The spin of three strongly repelling electrons on a bow tie

The five sites have one orbital each, and the six bonds are 1–2–3, 4–5, 1–3, 1–4 and 1–5. The Hamiltonian is H = −t Σ hᵢⱼ + U Σ nᵢ↑nᵢ↓, where hᵢⱼ = Σσ (c†ᵢσ cⱼσ + h.c.) hops along a bond. Here t = −1, so energies are in units of |t|.

This finite Hubbard model holds three electrons, and E(S) is its lowest energy with total spin S. Which spin does the ground state have at large U, and from which U on can that be proved?

Each U that suffices for the proof is rounded up, and any U up to which a trial state wins is rounded down. Ratios come from the printed numbers.

The one-electron levels are −1.56155, −1 (twice), 1 and 2.56155. The fully polarized state fills the lowest three, for an energy of −3.5616 at any U. Let T be the hopping, P project on states with no doubly occupied site, and Q = 1 − P. At U = ∞ only PTP is left.

S | multiplets in P | in Q | lowest of T | lowest of PTP
1/2 | 20 | 20 | −4.1231 | −3.3028
3/2 | 10 | 0 | −3.5616 | −3.5616

The quartet wins at U = ∞, and since that state feels no repulsion, its energy E* ≈ −3.5616 is an upper bound at every U. For another spin, let γ be the height of PTP above E*, and κ the depth of T below E*, so that Q(H − E*)Q ≥ U − κ. With B = QTP, the Schur complement shows that this spin lies above E* once U > κ + ‖B(PTP − E*)⁻¹B†‖, and more crudely once U > κ + ‖B‖²/γ. For S = 1/2 the crude value is about 0.5615 + 11.64/0.2588. Keeping all of QHQ gives the exact U at which the spin passes E*. Each value is rounded up and verified (0.02 s in all), and covers every larger U.

S | κ | γ | ‖B‖² | U that suffices: crude | with the resolvent | with all of QHQ
1/2 | 0.5615 | 0.2588 | 11.64 | 45.6 | 4.24 | 1.3

So the ground state is a quartet for every U ≥ 1.3. The crude test asks for 35 times that, and the resolvent for 3.3 times. A trial state with S = 1/2 beats E* at U = 1.29 and below. Uncertified values of E(S) − E*, for the spins that depend on U, are:

U | S = 1/2
0.5 | −0.319
1 | −0.108
2 | 0.112
5 | 0.171
10 | 0.207

Other electron numbers N < 5 go the same way. Near ties at U = ∞ are left undecided.

N | E* | other S | κ | γ | ‖B‖² | U with the resolvent | with all of QHQ
2 | −2.5616 (S = 1) | 0 | 0.5615 | 0.5616 | 11.12 | 4.85 | 1.72
4 | −2.562 (S = 0, 1 or 2, within 0.01) | – | – | – | – | – | –